Delsarte–Yudin bounds for 26 quaternionic lines on ℍP² with the Coulomb repulsion 1/r

N = 26 lines in quaternionic 3-space act as classical particles. Unit vectors x and y have the distance r = √(1 − |⟨x,y⟩|²). The energy E sums 1/r over all 325 pairs, and E₀ is its minimum.

Bounds are rounded outwards (lower ones down, upper ones up). Gaps come from the printed bounds, and shares of the gap are rounded so that they add up.

With t = |⟨x,y⟩|², a pair has f(t) = 1/(1 − t)^(1/2). The zonal polynomials of ℍP² are P₁ = (3t − 1)/2, P₂ = (28t² − 21t + 3)/10, P₃ = (30t³ − 36t² + 12t − 1)/5, P₄ = (99t⁴ − 165t³ + 90t² − 18t + 1)/7, … By the addition theorem, each structure factor S_k = 1 + (1/13) Σ_pairs P_k(t) is a sum of squares. For h = Σ c_k P_k,
E = 338 c₀ − 13 h(1) + Σ_pairs (f − h) + 13 Σ_(k≥1) c_k S_k,
so E₀ ≥ 338 c₀ − 13 h(1) if h ≤ f and c₁, c₂, … ≥ 0.

Where should h touch f? The uniform moments are ⟨t^j⟩ = 1/3, 1/7, 1/14, … If S₁ to S_m vanished, a particle's 25 partners would have Σ t^j = 26⟨t^j⟩ − 1 = 23/3, 19/7, 6/7, … up to j = m. Rule m, the Gauss or Radau quadrature for these sums, puts w partners at each root t of a polynomial. As f's derivatives are nonnegative, its Hermite interpolant there is an h ≤ f. Each has c_k ≥ 0, and proves E₀ ≥ 13 Σ w f. The last column is the rule's own 1 + Σ w P_(m+1)(t), which no real configuration can make negative. All entries are calculated from the unrounded t and w.
m | polynomial | t (w) | f(t) | lower bound | S_(m+1)
1 | 75t − 23 | 0.307 (25) | 1.201 | 390.31 | −1.0
2 | t(161t − 57) | 0 (3.35), 0.354 (21.65) | 1.000, 1.244 | 393.750 | 0.62
At m = 3, 308t² − 21t − 27 has a root outside (0, 1). Rule 2 has S₄ = 1.9, S₅ = 0.41, S₆ = 1.2, S₇ = 0.91, S₈ = 1.2, and nothing negative up to k = 14, so by duality those degrees add nothing.

For an explicit h of degree 2, round the nodes to 0, 0.35, 0.35 (doubled where h is tangent). Calculated unrounded and shown to 5 decimals, f's divided differences are
order 0: 1, 1.24035, 1.24035
order 1: 0.68671, 0.95411
order 2: 0.76402
h = 1 + 0.68671t + 0.76402t(t − 0.35)
= 1 + 0.4193t + 0.76402t²
= 1.24891 + 0.66154 P₁ + 0.27286 P₂.
Here f − h = t(t − 0.35)² f⁽³⁾(ξ)/6 ≥ 0, h(1) = 2.1833 and E₀ ≥ 393.74.

The best of 1000 numerical descents has, numerically, 8 kinds of site, with t from 0.001 to 0.417. Its verified energy gives 393.750 ≤ E₀ ≤ 394.086. Random positions average 412.70, so the correlation energy (the amount that the upper bound saves) is 18.61. Relative to the correlation energy, the gap is 20% at degree 1 and 1.8% at 2.

Of the remaining gap of 0.336, Σ (f − h) supplies 90.9% (all shares are uncertified, and from unrounded values). Here the trial's pairs are assigned to the relaxed optimum's nearest shell in t:
r | partners, relaxed | partners, trial | share of gap
0.804 | 21.7 | 21 | 47.4%
1.000 | 3.35 | 4 | 43.5%
The S_k supply 9.1%. Forbidding P_k at degree 2 adds the last column to the relative gap. A 0 means zero within the solvers' tolerance.
k | c_k | relaxed S_k | trial S_k | share of gap | loss
1 | 0.664 | 0 | 0.00016 | 0.4% | 369%
2 | 0.276 | 0 | 0.0081 | 8.7% | 18%

No slack term can exceed the gap, so a ground state has every r ≥ 0.46 (by interval bounds on the last f − h; the trial's least is 0.764) and S₁ ≤ 0.336/(13c₁) ≤ 0.039.